Choosing operators to bound an observable: 6 electrons in 5 orbitals of pyruvic acid with its C2–C4 bond stretched to 2.70 Å

Pyruvic acid (C₃H₄O₃, SMILES CC(=O)C(=O)O, with its heavy atoms numbered from the left), with its C2–C4 bond stretched from 1.54 to 2.70 Å. Bond lengths in Å: C2–O3, C4–O5 1.20. We keep 6 electrons in 5 atom-centred combinations of RHF/6-31G orbitals, and freeze the other 40. They are 1 = p(O3), 2 = p(C4), 3 = p(O5), 4 = sp(C2→C4), 5 = sp(C4→C2).

Let a_p and b_p remove an up and a down electron from orbital p, and E_pq = a_p†a_q + b_p†b_q. Then H = Σ h_pq E_pq + ½ Σ (pq|rs) (E_pq E_rs − δ_qr E_ps) is defined by these rounded integrals, with h_pq = h_qp and (pq|rs) = (qp|rs) = (rs|pq). Any others are set to zero. That can drop small repulsion integrals, apart from their mean field, which we add to h. With that and the rounding, this H is only a model of the active space. Energies are in millihartree.
h11 = −1975, h22 = −1814, h33 = −1891, h44 = −1836, h55 = −2017, h12 = −1, h14 = −121, h15 = 3, h23 = −170, h24 = −2, h25 = −4, h45 = −102
(11|11) = 807, (11|22) = 152, (11|33) = 121, (11|44) = 345, (11|55) = 181, (22|22) = 623, (22|33) = 364, (22|44) = 230, (22|55) = 542, (33|33) = 806, (33|44) = 192, (33|55) = 316, (44|44) = 592, (44|55) = 288, (55|55) = 650
(14|14) = 5, (23|23) = 5, (25|25) = 69, (34|34) = 2, (45|45) = 7
(11|14) = 3, (11|15) = 8, (11|25) = 4, (11|45) = −11, (22|14) = −7, (22|15) = 8, (22|23) = −4, (22|45) = −4, (33|14) = −10, (33|15) = 6, (33|23) = −7, (33|45) = −14, (44|15) = −2, (44|23) = −2, (44|45) = −10, (55|14) = −7, (55|15) = 8, (55|23) = −7, (55|45) = 3
(24|25) = 2, (25|35) = −4

E₀ is the lowest energy of this finite-basis H for 6 electrons with total spin 0. ⟨H⟩ is linear in the moments γ_pq = ⟨E_pq⟩ and Γ(pq|rs) = ⟨E_pq E_rs⟩ − δ_qr γ_ps, the spin-free one- and two-electron reduced density matrices (RDMs). As H is real, we can take the state to be real, with γ_pq = γ_qp and Γ(pq|rs) = Γ(rs|pq) = Γ(qp|sr). Minimizing ⟨H⟩ over all values of the moments that meet a chosen set of necessary conditions is a semidefinite program, and gives a lower bound (the variational 2-RDM method, or bootstrap).

Our operators are the excitations E_pq, the triplet excitations M_pq = √6 b_p†a_q, the singlet pairs S_pq = b_q a_p + b_p a_q, the triplet pairs T_pq = √6 a_q a_p, the hole pairs S† and T†, and c_p = √2 a_p and c†. The square roots only clear fractions. Averaging a state over all directions of its spin leaves γ and Γ unchanged, so we always do so, for trial states too. Then γ and Γ determine the averages of our operators' products. Normal ordering gives
⟨E_pq†E_rs⟩ = δ_pr γ_qs + Γ(qp|rs)
⟨M_pq†M_rs⟩ = 3δ_pr γ_qs − Γ(qp|rs) − 2Γ(qs|rp)
⟨S_pq†S_rs⟩ = Γ(pr|qs) + Γ(ps|qr)
⟨T_pq†T_rs⟩ = Γ(pr|qs) − Γ(ps|qr)
For holes, add 2δ_pq w_rs + 2δ_rs w_pq − δ_ps w_rq − δ_rq w_ps to each Γ(pq|rs), where w = δ − γ.

The N-representability conditions that we impose are:
- Sum rules, two for the number of electrons and one for the total spin: Σ γ_pp = 6, Σ_r Γ(pq|rr) = 5γ_pq and Σ_r Γ(pr|rq) = −γ_pq.
- Box bounds: 0 ≤ γ_pp ≤ 2, 0 ≤ Γ(pp|qq) ≤ 4, and any other γ is within ±1 and Γ within ±2.
- ⟨A†A⟩ ≥ 0 for each single operator A above.
- The square O†O has ⟨O†O⟩ ≥ 0 for every real combination O of the operators in a chosen basis, so that their moment matrix ⟨A†B⟩ is positive semidefinite. It has a block for each type of operator, and the constant 1 counts as type E. Complete blocks give the P (S, T), Q (S†, T†) and G (E, M) conditions.

This H is small enough to diagonalize, so we do that first. To make a trial state, we take the main kets of the exact lowest state, and optimize and round their amplitudes. This trial state, which we don't normalize, gives an upper bound. In its kets, pq creates the singlet pair a_p†b_q† + a_q†b_p†, and pp creates a_p†b_p†.
ψ = 50|11 33 55⟩ + 49|11 33 45⟩ + 45|11 23 45⟩ + 36|11 23 55⟩ + 28|14 33 55⟩ − 25|15 33 44⟩ − 23|15 23 44⟩ + 20|11 33 44⟩ + 20|14 23 55⟩ + 19|11 23 44⟩ + 16|11 22 45⟩ + 12|11 22 55⟩ + 8|11 22 44⟩ − 8|15 22 44⟩ + 8|33 44 55⟩ + 6|14 22 55⟩ + 5|11 25 34⟩ + 5|23 44 55⟩ − 4|11 22 33⟩ − 3|13 25 44⟩ − 2|14 22 33⟩
Its energy is U ≈ −7761.422, and its correlation energy, counted from the determinant of its most occupied natural orbitals, is 59. The orbitals hold 1.74, 0.62, 1.38, 0.97 and 1.29 electrons. By the gap we mean U minus the lower bound, and by a gain or loss a rise or fall of the lower bound. We also solve with complete blocks beforehand, and use that bound and E₀ to judge our progress and decide when to stop.

We want to bound X = 0.5Γ(44|44) in the lowest state with this number and spin. It is the probability that orbital 4 holds two electrons, and is 0.177 in ψ. That lowest state has ⟨H⟩ ≤ U, so we add that to the conditions, and find the least and the greatest X that they allow. We start from 25 operators, and add 11 by a greedy search for the energy's bound. That gives this basis:
Complete blocks: S, T
Block S†: all but S12†, S13†, S24†, S25†, S34† and S35†
Block T†: T25†, T35†

We first find the interval that complete blocks allow, so that we can stop if ours gets nearly as narrow. At each step we look for single operators or groups of up to three that would rule out the solution at either end, and shortlist them by cheap estimates that use ψ. We try each candidate by solving for both ends again, and keep the one that narrows the interval most per operator. Those that we show or work through are picked afterwards: the winner, the best for each end and for the energy, and a sample that favours the better ones. We give each with the lowest eigenvalue that its block would have at each end's solution, and with what it would gain for the energy's own lower bound. The ends are rounded outwards, and their rises and falls follow from the rounded ends. Choices are made before rounding, and ties or very near ties are broken arbitrarily. Gains, losses and computed bounds follow from the rounded gaps, so a very small gain or loss shows as zero. Moments, matrix entries, weights and other diagnostics are each rounded from unrounded values, so they can disagree in the last digits, or show as zero when small. Numbers are computed in floating point unless they are called proved. Proved bounds are also rounded outwards, and the proof rounds U up. By the minimizer we mean the optimal moments, taken near their analytic centre if they aren't unique.

Step 1. Now 0.000 ≤ X ≤ 0.699, and the gap is 100.9. We try 22 candidates, and show 9.
The solution with the greatest X has γ44 = 1.65 (0.97 in ψ) and Γ(25|43) = −0.98 (−0.33 in ψ; coefficient 0 in ⟨H⟩). For A = T24† and B = T35†,
⟨A†A⟩ = 6 − 3γ22 − 3γ44 + Γ(22|44) − Γ(24|42) = 0.55
⟨A†B⟩ = Γ(23|45) − Γ(25|43) = 2.16, ⟨B†B⟩ = 6 − 3γ33 − 3γ55 + Γ(33|55) − Γ(35|53) = 1.79
So O = A − 0.8B has ⟨O†O⟩ = −1.8, against 0.81 in ψ.
add | eigenvalue at the least X | at the greatest | rise of the least X | fall of the greatest | gain for the energy
M12, M15 | −1.9 | −1.5 | 0.000 | 0.010 | 3.3
S12† | −0.85 | −0.58 | 0.000 | 0.002 | 1.2
S24† | −0.90 | −1.0 | 0.000 | 0.005 | 3.0
S25† | −0.74 | −0.59 | 0.000 | 0.004 | 2.8
S25†, S35† | −1.6 | −1.6 | 0.004 | 0.103 | 26.6
T12† | −1.1 | −0.37 | 0.000 | 0.003 | 0.3
T12†, T13†, T15† | −2.4 | −1.6 | 0.003 | 0.012 | 5.8
T24† | −0.74 | −1.4 | 0.000 | 0.077 | 7.1
T45† | −1.0 | −0.55 | 0.000 | 0.002 | 1.0
We keep T24†, which puts a triplet pair into p(C4) and sp(C2→C4).

Step 2. Now 0.000 ≤ X ≤ 0.622, and the gap is 93.8. We try 20 candidates, and show 10.
The solution with the greatest X has γ44 = 1.58 (0.97 in ψ). For A = T34† and B = T25†,
⟨A†A⟩ = 6 − 3γ33 − 3γ44 + Γ(33|44) − Γ(34|43) = 0.14
⟨A†B⟩ = Γ(23|54) − Γ(24|53) = 1.23, ⟨B†B⟩ = 6 − 3γ22 − 3γ55 + Γ(22|55) − Γ(25|52) = 0.95
So O = A − 0.7B has ⟨O†O⟩ = −1.1, against 0.34 in ψ.
add | at the least | at the greatest | rise | fall | energy
M12, M15 | −1.9 | −1.8 | 0.001 | 0.008 | 3.6
M21, M31, M51 | −3.4 | −2.5 | 0.001 | 0.014 | 5.9
M45, M55 | 0.15 | −0.57 | 0.000 | 0.029 | 8.4
S24† | −0.59 | −0.87 | 0.000 | 0.003 | 3.1
S34† | −1.0 | −1.0 | 0.000 | 0.003 | 2.7
S35† | −0.90 | −0.90 | 0.001 | 0.003 | 3.5
T12†, T13†, T15† | −2.5 | −1.8 | 0.004 | 0.022 | 6.1
T13† | −1.1 | −1.4 | 0.001 | 0.012 | 1.4
T23† | −1.7 | −0.90 | 0.001 | 0.003 | 3.3
T34† | −0.020 | −0.90 | 0.000 | 0.024 | 2.8
We keep T34†, which puts a triplet pair into p(O5) and sp(C2→C4).

Step 3. Now 0.000 ≤ X ≤ 0.598, and the gap is 91.0. We try 19 candidates, and show 7.
The solution with the greatest X has γ24 = −0.41 (0.00 in ψ; coefficient −4 in ⟨H⟩, counting every term with this moment) and γ22 = 0.80 (0.62 in ψ). For A = S24†, B = S25† and C = S22†,
⟨A†A⟩ = 2 − γ22 − γ44 + Γ(22|44) + Γ(24|42) = 0.27
⟨A†B⟩ = −γ45 + Γ(22|45) + Γ(24|52) = −0.59, ⟨B†B⟩ = 2 − γ22 − γ55 + Γ(22|55) + Γ(25|52) = 0.17
⟨A†C⟩ = −2γ24 + 2Γ(22|24) = 0.70, ⟨B†C⟩ = −2γ25 + 2Γ(22|25) = 0.37, ⟨C†C⟩ = 4 − 4γ22 + 2Γ(22|22) = 0.94
So O = A + 0.9B − 0.6C has ⟨O†O⟩ = −1.6, against 0.76 in ψ.
add | at the least | at the greatest | rise | fall | energy
E11, E25, E35 | −1.5 | −1.1 | 0.002 | 0.013 | 12.3
M12, M15, M53 | −2.3 | −1.8 | 0.001 | 0.012 | 5.1
M21, M31, M51 | −3.4 | −2.8 | 0.001 | 0.017 | 6.5
S24†, S25† | −1.1 | −1.2 | 0.004 | 0.047 | 21.6
S34† | −1.0 | −1.0 | 0.000 | 0.006 | 3.6
T12† | −0.88 | −0.62 | 0.000 | 0.012 | 1.0
T13† | −1.1 | −0.68 | 0.001 | 0.012 | 2.2
We keep S24† and S25†.

Step 4. Now 0.004 ≤ X ≤ 0.551, and the gap is 69.4. We try 17 candidates, and show 8.
The solution with the greatest X has Γ(33|35) = 0.24 (0.00 in ψ; coefficient 0 in ⟨H⟩) and Γ(33|33) = 0.52 (0.83 in ψ). For A = S33†, B = S35† and C = S23†,
⟨A†A⟩ = 4 − 4γ33 + 2Γ(33|33) = 0.11
⟨A†B⟩ = −2γ35 + 2Γ(33|35) = 0.49, ⟨B†B⟩ = 2 − γ33 − γ55 + Γ(33|55) + Γ(35|53) = 0.57
⟨A†C⟩ = −2γ23 + 2Γ(23|33) = −0.41, ⟨B†C⟩ = −γ25 + Γ(23|35) + Γ(25|33) = 0.60, ⟨C†C⟩ = 2 − γ22 − γ33 + Γ(22|33) + Γ(23|32) = 1.48
So O = A − 0.8B + 0.4C has ⟨O†O⟩ = −0.78, against 0.20 in ψ.
add | at the least | at the greatest | rise | fall | energy
E11, E22, E55 | −0.12 | −0.23 | 0.001 | 0.024 | 1.4
E22, E44 | −0.17 | 0.032 | 0.001 | 0.000 | 0.6
M12, M15 | −1.1 | −0.94 | 0.000 | 0.004 | 0.6
M13, M15, M53 | −1.7 | −0.70 | 0.001 | 0.001 | 1.4
S35† | −0.67 | −0.73 | 0.004 | 0.024 | 7.5
T14† | −1.3 | −1.1 | 0.000 | 0.001 | 0.5
T23† | −0.90 | −0.11 | 0.001 | 0.000 | 0.5
T45† | −1.1 | −0.86 | 0.000 | 0.003 | 1.3
We keep S35†, which puts a singlet pair into p(O5) and sp(C4→C2).

Step 5. Now 0.008 ≤ X ≤ 0.527, and the gap is 61.9. We try 16 candidates, and show 9.
The solution with the least X has Γ(25|33) = 0.36 (0.00 in ψ; coefficient 0 in ⟨H⟩) and Γ(23|35) = −0.35 (0.00 in ψ; coefficient 0 in ⟨H⟩). For A = T23†, B = T25† and C = T35†,
⟨A†A⟩ = 6 − 3γ22 − 3γ33 + Γ(22|33) − Γ(23|32) = 0
⟨A†B⟩ = −3γ35 + Γ(22|35) − Γ(23|52) = −0.39, ⟨B†B⟩ = 6 − 3γ22 − 3γ55 + Γ(22|55) − Γ(25|52) = 0.53
⟨A†C⟩ = 3γ25 + Γ(23|35) − Γ(25|33) = −0.76, ⟨B†C⟩ = −3γ23 + Γ(23|55) − Γ(25|53) = −0.81, ⟨C†C⟩ = 6 − 3γ33 − 3γ55 + Γ(33|55) − Γ(35|53) = 1.26
So O = A + 0.7B + 0.7C has ⟨O†O⟩ = −1.5, against 0.16 in ψ.
add | at the least | at the greatest | rise | fall | energy
E12, E42 | −0.052 | −0.40 | 0.000 | 0.004 | 0.7
E33, E55 | −0.17 | −0.30 | 0.002 | 0.041 | 8.9
M41, M44, M45 | −0.32 | −0.17 | 0.003 | 0.003 | 0.7
S13† | −0.70 | −0.53 | 0.000 | 0.002 | 0.4
S34† | −0.24 | −0.16 | 0.000 | 0.007 | 0.5
T13† | −0.62 | −0.51 | 0.002 | 0.007 | 1.0
T13†, T14†, T45† | −1.5 | −1.9 | 0.005 | 0.014 | 3.3
T23† | −0.88 | −0.18 | 0.001 | 0.001 | 0.4
T45† | −0.94 | −1.3 | 0.000 | 0.005 | 1.8
We keep E33 and E55.

Step 6. Now 0.010 ≤ X ≤ 0.486, and the gap is 53.0. We try 26 candidates, and show 9.
The solution with the greatest X has Γ(23|55) = 0.85 (1.11 in ψ; coefficient −14 in ⟨H⟩) and Γ(33|33) = 0.65 (0.83 in ψ). For A = E33, B = E55 and C = E32,
⟨A†A⟩ = γ33 + Γ(33|33) = 1.94
⟨A†B⟩ = Γ(33|55) = 1.67, ⟨B†B⟩ = γ55 + Γ(55|55) = 1.44
⟨A†C⟩ = γ23 + Γ(23|33) = 1.55, ⟨B†C⟩ = Γ(23|55) = 0.85, ⟨C†C⟩ = γ22 + Γ(23|32) = 1.38
So O = A − 0.7B − 0.6C has ⟨O†O⟩ = −0.34, against 0.15 in ψ.
add | at the least | at the greatest | rise | fall | energy
E12, E15 | −0.65 | −0.11 | 0.002 | 0.004 | 2.0
E12, E15, E32 | −0.71 | −0.19 | 0.012 | 0.073 | 15.5
E22 | −0.039 | −0.030 | 0.001 | 0.005 | 0.8
E24 | −0.26 | −0.050 | 0.001 | 0.001 | 0.8
E32 | −0.11 | −0.18 | 0.004 | 0.069 | 13.5
E41 | −0.059 | −0.11 | 0.001 | 0.005 | 0.5
E42, E52 | −0.49 | −0.24 | 0.002 | 0.003 | 1.7
T14† | −0.79 | −0.59 | 0.000 | 0.000 | 0.8
T45† | −0.85 | −0.63 | 0.001 | 0.002 | 1.3
We keep E32, which moves an electron from p(C4) to p(O5).

Step 7. Now 0.014 ≤ X ≤ 0.417, and the gap is 39.5. We try 26 candidates, and show 7.
The solution with the greatest X has Γ(22|33) = 0.728 (0.55 in ψ), Γ(33|33) = 0.626 (0.83 in ψ), γ33 = 1.286 (1.38 in ψ), γ22 = 0.723, γ23 = 0.854, Γ(22|22) = 0.058, Γ(22|23) = 0.195, Γ(23|32) = 0.701 and Γ(23|33) = 0.659. For O = E32 − E33 + 0.7 E22,
⟨O†O⟩ = [γ22 + Γ(23|32)] + [γ33 + Γ(33|33)] + 0.49[γ22 + Γ(22|22)] − 2[γ23 + Γ(23|33)] + 1.4Γ(22|23) − 1.4Γ(22|33) = 1.424 + 1.912 + 0.383 − 3.026 + 0.273 − 1.019 = −0.053, against 0.14 in ψ.
add | at the least | at the greatest | rise | fall | energy
1 | −0.0012 | −0.014 | 0.001 | 0.009 | 0.4
E22 | −0.10 | −0.053 | 0.007 | 0.020 | 4.7
E24 | −0.27 | −0.072 | 0.001 | 0.002 | 0.9
E25 | −0.15 | −0.011 | 0.003 | 0.001 | 1.2
E34 | −0.22 | −0.16 | 0.001 | 0.001 | 0.4
M23, M33 | −0.14 | −0.14 | 0.003 | 0.007 | 0.8
T23† | −1.4 | −0.27 | 0.004 | 0.002 | 2.1
We keep E22, which counts the electrons in p(C4).

Step 8. Now 0.021 ≤ X ≤ 0.397, and the gap is 34.8. We try 28 candidates, and show 7.
The solution with the greatest X has Γ(55|55) = 0.43 (0.67 in ψ) and Γ(33|33) = 0.66 (0.83 in ψ). For A = E33, B = E55, C = E32 and D = E54,
⟨A†A⟩ = γ33 + Γ(33|33) = 1.953
⟨A†B⟩ = Γ(33|55) = 1.603, ⟨B†B⟩ = γ55 + Γ(55|55) = 1.577
⟨A†C⟩ = γ23 + Γ(23|33) = 1.491, ⟨B†C⟩ = Γ(23|55) = 1.030, ⟨C†C⟩ = γ22 + Γ(23|32) = 1.338
⟨A†D⟩ = Γ(33|45) = 0.983, ⟨B†D⟩ = γ45 + Γ(45|55) = 1.210, ⟨C†D⟩ = Γ(23|54) = 0.645, ⟨D†D⟩ = γ44 + Γ(45|54) = 1.30
So O = A − 0.9B − 0.6C + 0.4D has ⟨O†O⟩ = −0.037, against 0.092 in ψ.
add | at the least | at the greatest | rise | fall | energy
E23 | −0.14 | −0.045 | 0.018 | 0.025 | 8.2
E35 | −0.27 | −0.010 | 0.003 | 0.000 | 1.2
E41 | −0.064 | −0.13 | 0.001 | 0.005 | 0.9
E54 | −0.057 | −0.025 | 0.002 | 0.004 | 1.8
T12† | −1.0 | −0.83 | 0.002 | 0.006 | 1.3
T15† | −0.47 | −0.26 | 0.000 | 0.000 | 0.2
T45† | −0.52 | −0.89 | 0.001 | 0.003 | 0.7
We keep E23, which moves an electron from p(O5) to p(C4).

Step 9. Now 0.039 ≤ X ≤ 0.372, and the gap is 26.57. We try 26 candidates, and show 8.
The solution with the greatest X has Γ(15|23) = −1.00 (−0.37 in ψ; coefficient 0 in ⟨H⟩). For A = E32, B = E15 and C = E33,
⟨A†A⟩ = γ22 + Γ(23|32) = 1.27
⟨A†B⟩ = Γ(15|23) = −1.00, ⟨B†B⟩ = γ55 + Γ(15|51) = 0.73
⟨A†C⟩ = γ23 + Γ(23|33) = 1.49, ⟨B†C⟩ = Γ(15|33) = −0.39, ⟨C†C⟩ = γ33 + Γ(33|33) = 2.03
So O = A + 0.8B − 0.5C has ⟨O†O⟩ = −0.53, against 0.27 in ψ.
add | at the least | at the greatest | rise | fall | energy
1 | −0.0046 | −0.0055 | 0.001 | 0.003 | 0.29
E14 | −0.69 | −0.58 | 0.006 | 0.013 | 3.22
E15 | −1.0 | −0.52 | 0.011 | 0.010 | 3.28
E25 | −0.093 | −0.0036 | 0.003 | 0.000 | 0.33
E41 | −0.13 | −0.14 | 0.002 | 0.004 | 1.20
T12† | −1.4 | −1.0 | 0.005 | 0.008 | 2.39
T13†, T14† | −1.1 | −1.4 | 0.010 | 0.012 | 3.38
T14† | −0.24 | −0.92 | 0.000 | 0.001 | 0.26
We keep E15, which moves an electron from sp(C4→C2) to p(O3).

Step 10. Now 0.050 ≤ X ≤ 0.362, and the gap is 23.29. We try 28 candidates, and show 9.
The solution with the greatest X has γ44 = 1.26 (0.97 in ψ) and Γ(34|43) = −0.97 (−0.71 in ψ; coefficient 2 in ⟨H⟩). For A = S34† and B = S35†,
⟨A†A⟩ = 2 − γ33 − γ44 + Γ(33|44) + Γ(34|43) = 0.03
⟨A†B⟩ = −γ45 + Γ(33|45) + Γ(34|53) = −0.36, ⟨B†B⟩ = 2 − γ33 − γ55 + Γ(33|55) + Γ(35|53) = 0.42
So O = A + 0.6B has ⟨O†O⟩ = −0.25, against 0.058 in ψ.
add | at the least | at the greatest | rise | fall | energy
E12 | −0.59 | −0.16 | 0.006 | 0.000 | 1.00
E14, E44, E53 | −0.87 | −0.52 | 0.004 | 0.013 | 2.10
E25, E35 | −0.47 | −0.10 | 0.005 | 0.003 | 0.82
E54 | −0.012 | −0.041 | 0.000 | 0.003 | 0.66
S12† | −1.2 | −0.42 | 0.001 | 0.003 | 0.44
S13† | −1.2 | −0.36 | 0.001 | 0.002 | 0.46
S34† | −0.38 | −0.23 | 0.002 | 0.011 | 1.88
T12† | −0.47 | −0.36 | 0.002 | 0.003 | 0.85
T45† | −0.77 | −0.73 | 0.003 | 0.007 | 1.57
We keep S34†, which puts a singlet pair into p(O5) and sp(C2→C4).

Step 11. Now 0.052 ≤ X ≤ 0.351, and the gap is 21.41. We try 26 candidates, and show 10.
The solution with the greatest X has γ44 = 1.23 (0.97 in ψ) and Γ(35|44) = 0.35 (0.00 in ψ; coefficient 0 in ⟨H⟩). For A = T45†, B = T34† and C = T24†,
⟨A†A⟩ = 6 − 3γ44 − 3γ55 + Γ(44|55) − Γ(45|54) = 0
⟨A†B⟩ = 3γ35 + Γ(34|45) − Γ(35|44) = −0.62, ⟨B†B⟩ = 6 − 3γ33 − 3γ44 + Γ(33|44) − Γ(34|43) = 0.90
⟨A†C⟩ = 3γ25 + Γ(24|45) − Γ(25|44) = −0.68, ⟨B†C⟩ = −3γ23 + Γ(23|44) − Γ(24|43) = −0.94, ⟨C†C⟩ = 6 − 3γ22 − 3γ44 + Γ(22|44) − Γ(24|42) = 1.40
So O = A + 0.7B + 0.6C has ⟨O†O⟩ = −1.5, against 0.11 in ψ.
add | at the least | at the greatest | rise | fall | energy
E11, E12, E52 | −0.57 | −0.40 | 0.010 | 0.010 | 2.35
E12 | −0.49 | −0.19 | 0.006 | 0.003 | 1.20
E14 | −0.28 | −0.28 | 0.003 | 0.007 | 1.36
E14, E41, E53 | −0.50 | −0.54 | 0.004 | 0.011 | 1.96
E25 | −0.065 | −0.0081 | 0.003 | 0.001 | 0.62
E34 | −0.24 | −0.065 | 0.004 | 0.001 | 0.62
S13† | −0.43 | −0.20 | 0.001 | 0.002 | 0.41
T12†, T13†, T15† | −1.3 | −1.0 | 0.014 | 0.022 | 4.31
T13† | −0.76 | −0.62 | 0.004 | 0.005 | 1.18
T45† | −0.88 | −0.83 | 0.004 | 0.009 | 1.63
We keep T45†, which puts a triplet pair into sp(C2→C4) and sp(C4→C2).

Step 12. Now 0.056 ≤ X ≤ 0.342, and the gap is 19.78. We try 26 candidates, and show 10.
The solution with the least X has Γ(23|35) = −0.32 (0.00 in ψ; coefficient 0 in ⟨H⟩) and Γ(25|33) = 0.28 (0.00 in ψ; coefficient 0 in ⟨H⟩). For A = T23†, B = T35† and C = T25†,
⟨A†A⟩ = 6 − 3γ22 − 3γ33 + Γ(22|33) − Γ(23|32) = 0
⟨A†B⟩ = 3γ25 + Γ(23|35) − Γ(25|33) = −0.67, ⟨B†B⟩ = 6 − 3γ33 − 3γ55 + Γ(33|55) − Γ(35|53) = 0.51
⟨A†C⟩ = −3γ35 + Γ(22|35) − Γ(23|52) = −0.34, ⟨B†C⟩ = −3γ23 + Γ(23|55) − Γ(25|53) = −0.60, ⟨C†C⟩ = 6 − 3γ22 − 3γ55 + Γ(22|55) − Γ(25|52) = 1.24
So O = A + 0.8B + 0.4C has ⟨O†O⟩ = −1.2, against 0.07 in ψ.
add | at the least | at the greatest | rise | fall | energy
E13, E43 | −0.34 | −0.34 | 0.002 | 0.003 | 0.66
E14 | −0.28 | −0.31 | 0.002 | 0.006 | 1.08
E24, E34 | −0.32 | −0.063 | 0.004 | 0.001 | 0.60
E24, E34, E35 | −0.42 | −0.063 | 0.006 | 0.002 | 0.88
E25 | −0.068 | −0.0078 | 0.003 | 0.001 | 0.62
E41, E51 | −0.26 | −0.38 | 0.003 | 0.006 | 1.07
E52 | −0.15 | −0.032 | 0.002 | 0.001 | 0.45
T13† | −0.76 | −0.69 | 0.004 | 0.005 | 1.19
T14† | −0.26 | −0.26 | 0.001 | 0.008 | 0.93
T23† | −0.84 | −0.23 | 0.005 | 0.002 | 0.84
We keep T13†, which puts a triplet pair into p(O3) and p(O5).

Step 13. Now 0.060 ≤ X ≤ 0.337, and the gap is 18.59. We try 25 candidates, and show 7.
The solution with the least X has Γ(12|51) = 0.36 (0.00 in ψ; coefficient 0 in ⟨H⟩), Γ(15|24) = 0.24 (0.00 in ψ; coefficient 0 in ⟨H⟩), Γ(15|51) = −1.16 (−0.90 in ψ; coefficient 0 in ⟨H⟩), γ22 = 0.65, γ25 = −0.03, γ55 = 1.37, Γ(12|21) = −0.52, Γ(12|24) = −0.29 and Γ(24|42) = −0.21. For O = E12 − 0.9 E15 + 0.6 E42,
⟨O†O⟩ = [γ22 + Γ(12|21)] + 0.81[γ55 + Γ(15|51)] + 0.36[γ22 + Γ(24|42)] − 1.8[γ25 + Γ(12|51)] + 1.2Γ(12|24) − 1.08Γ(15|24) = 0.13 + 0.17 + 0.16 − 0.59 − 0.35 − 0.26 = −0.74, against 0.32 in ψ.
add | at the least | at the greatest | rise | fall | energy
E11, E42, E52 | −0.49 | −0.12 | 0.004 | 0.002 | 0.71
E12, E42 | −0.44 | −0.046 | 0.003 | 0.000 | 0.23
E41, E45 | −0.051 | −0.13 | 0.002 | 0.009 | 1.32
T12† | −0.32 | −0.34 | 0.002 | 0.006 | 0.74
T12†, T14†, T15† | −0.89 | −0.55 | 0.006 | 0.017 | 2.38
T14† | −0.34 | −0.39 | 0.002 | 0.007 | 1.08
T23† | −0.77 | −0.25 | 0.005 | 0.002 | 0.79
We keep T14†, which puts a triplet pair into p(O3) and sp(C2→C4).

Step 14. Now 0.062 ≤ X ≤ 0.330, and the gap is 17.51. We try 26 candidates, and show 8.
The solution with the least X has Γ(23|35) = −0.24 (0.00 in ψ; coefficient 0 in ⟨H⟩) and Γ(25|33) = 0.18 (0.00 in ψ; coefficient 0 in ⟨H⟩). For A = T23† and B = T35†,
⟨A†A⟩ = 6 − 3γ22 − 3γ33 + Γ(22|33) − Γ(23|32) = 0
⟨A†B⟩ = 3γ25 + Γ(23|35) − Γ(25|33) = −0.50, ⟨B†B⟩ = 6 − 3γ33 − 3γ55 + Γ(33|55) − Γ(35|53) = 0.53
So O = A + 0.6B has ⟨O†O⟩ = −0.41, against 0.24 in ψ.
add | at the least | at the greatest | rise | fall | energy
E11, E25, E52 | −0.30 | −0.028 | 0.003 | 0.002 | 0.34
E34 | −0.053 | −0.00082 | 0.002 | 0.001 | 0.12
E45 | −0.044 | −0.11 | 0.002 | 0.004 | 0.56
M12, M13 | −0.095 | −0.048 | 0.001 | 0.001 | 0.07
S12† | −0.42 | −0.30 | 0.000 | 0.002 | 0.23
T12† | −0.39 | −0.33 | 0.004 | 0.004 | 0.70
T15† | −0.31 | −0.20 | 0.003 | 0.002 | 0.38
T23† | −0.53 | −0.091 | 0.004 | 0.002 | 0.39
We keep T12†, which puts a triplet pair into p(O3) and p(C4).

Step 15. Now 0.066 ≤ X ≤ 0.326, and the gap is 16.81. We try 25 candidates, and show 10.
The solution with the least X has Γ(13|33) = 0.14 (0.00 in ψ; coefficient 0 in ⟨H⟩). For A = M33, B = M13 and C = M23,
⟨A†A⟩ = 3γ33 − 3Γ(33|33) = 1.71
⟨A†B⟩ = −3Γ(13|33) = −0.41, ⟨B†B⟩ = 3γ33 − 2Γ(11|33) − Γ(13|31) = 0.51
⟨A†C⟩ = −3Γ(23|33) = −2.00, ⟨B†C⟩ = −2Γ(12|33) − Γ(13|32) = −0.26, ⟨C†C⟩ = 3γ33 − 2Γ(22|33) − Γ(23|32) = 2.37
So O = A + 0.8B + 0.8C has ⟨O†O⟩ = −0.64, against 0.40 in ψ.
add | at the least | at the greatest | rise | fall | energy
E12 | −0.046 | −0.00062 | 0.000 | 0.000 | 0.01
E13 | −0.088 | −0.00046 | 0.000 | 0.000 | 0.01
E14, E41, E45 | −0.10 | −0.19 | 0.003 | 0.010 | 1.44
E25 | −0.0019 | −0.00036 | 0.000 | 0.000 | 0.02
E25, E35, E45 | −0.11 | −0.078 | 0.004 | 0.009 | 1.45
E31 | −0.010 | −0.000001 | 0.000 | 0.000 | 0.01
E42 | −0.00023 | −0.00047 | 0.000 | 0.000 | 0.03
E45 | −0.042 | −0.067 | 0.002 | 0.005 | 1.03
M13, M23, M33 | −0.28 | 0.034 | 0.000 | 0.000 | 0.00
T15† | −0.25 | −0.23 | 0.000 | 0.006 | 0.60
We keep E45, which moves an electron from sp(C4→C2) to sp(C2→C4).

Step 16. Now 0.068 ≤ X ≤ 0.321, and the gap is 15.78. We try 24 candidates, and show 12.
The solution with the greatest X has Γ(14|55) = 0.63 (0.77 in ψ; coefficient −14 in ⟨H⟩) and Γ(14|33) = 0.87 (0.72 in ψ; coefficient −20 in ⟨H⟩). For A = E14, B = E55, C = E54 and D = E33,
⟨A†A⟩ = γ44 + Γ(14|41) = 0.50
⟨A†B⟩ = Γ(14|55) = 0.63, ⟨B†B⟩ = γ55 + Γ(55|55) = 1.72
⟨A†C⟩ = Γ(14|45) = 0.66, ⟨B†C⟩ = γ45 + Γ(45|55) = 1.26, ⟨C†C⟩ = γ44 + Γ(45|54) = 1.23
⟨A†D⟩ = Γ(14|33) = 0.87, ⟨B†D⟩ = Γ(33|55) = 1.67, ⟨C†D⟩ = Γ(33|45) = 0.96, ⟨D†D⟩ = γ33 + Γ(33|33) = 2.08
So O = A + 0.9B − 0.8C − 0.7D has ⟨O†O⟩ = −0.28, against 0.17 in ψ.
add | at the least | at the greatest | rise | fall | energy
E12, E42 | −0.15 | −0.11 | 0.001 | 0.003 | 0.37
E13 | −0.087 | −0.0081 | 0.000 | 0.000 | 0.01
E14, E54 | −0.11 | −0.15 | 0.003 | 0.010 | 1.24
E25 | −0.0038 | −0.00055 | 0.001 | 0.000 | 0.03
E41 | −0.017 | −0.046 | 0.001 | 0.002 | 0.30
E44 | −0.021 | −0.011 | 0.001 | 0.001 | 0.14
E52 | −0.055 | −0.0026 | 0.000 | 0.000 | 0.03
E54 | −0.018 | −0.034 | 0.001 | 0.005 | 0.73
M45, M55 | −0.032 | −0.020 | 0.001 | 0.001 | 0.39
S13† | −0.51 | −0.15 | 0.001 | 0.001 | 0.18
T15† | −0.28 | −0.27 | 0.002 | 0.004 | 0.48
T23† | −0.19 | −0.056 | 0.002 | 0.001 | 0.23
We keep E14 and E54.

Step 17. Now 0.071 ≤ X ≤ 0.311, and the gap is 14.54. We try 26 candidates, and show 4.
The solution with the greatest X has Γ(15|51) = −0.57 (−0.90 in ψ; coefficient 0 in ⟨H⟩) and Γ(11|55) = 1.90 (2.18 in ψ). For A = T15†, B = T12† and C = T34†,
⟨A†A⟩ = 6 − 3γ11 − 3γ55 + Γ(11|55) − Γ(15|51) = 0.00
⟨A†B⟩ = −3γ25 + Γ(11|25) − Γ(12|51) = −0.05, ⟨B†B⟩ = 6 − 3γ11 − 3γ22 + Γ(11|22) − Γ(12|21) = 0.72
⟨A†C⟩ = Γ(13|54) − Γ(14|53) = −0.05, ⟨B†C⟩ = Γ(13|24) − Γ(14|23) = −0.75, ⟨C†C⟩ = 6 − 3γ33 − 3γ44 + Γ(33|44) − Γ(34|43) = 0.81
So O = A + 0.7B + 0.6C has ⟨O†O⟩ = −0.12, against 0.050 in ψ.
add | at the least | at the greatest | rise | fall | energy
E12 | −0.058 | −0.0038 | 0.000 | 0.000 | 0.02
E44 | −0.042 | −0.017 | 0.004 | 0.003 | 1.40
M22, M33 | −0.0027 | −0.027 | 0.000 | 0.000 | 0.15
T15† | −0.25 | −0.086 | 0.001 | 0.001 | 0.21
We keep E44, which counts the electrons in sp(C2→C4).

We have added 20 operators. We stop here to keep the program small. A greedy search for the energy's bound, in which we allow larger groups, would have added the constant, E11, E13, E14, E15, E22, E23, E25, E32, E33, E35, E41, E43, E45, E51, E52, E53, E54, E55 and T24† instead.
basis | least X | greatest X | energy's gap
chosen for X | 0.075 | 0.308 | 13.14
chosen for the energy | 0.074 | 0.307 | 13.20
complete | 0.116 | 0.248 | 4.14

For a proof, we bound H + fX from below with our basis, where 1/|f| is about the multiplier of the energy condition at each end. The certificates, rounded to rational numbers and verified in exact arithmetic, prove that in every state with this number and spin:
⟨H⟩ + 320X ≥ −7737.30, so ⟨H⟩ ≤ −7761.42 gives X ≥ 0.075.
⟨H⟩ − 180X ≥ −7816.75, so ⟨H⟩ ≤ −7761.42 gives X ≤ 0.308.
So we have proved 0.075 ≤ X ≤ 0.308 in the lowest state of this H with this number and spin. The exact state from our earlier diagonalization has X ≈ 0.179.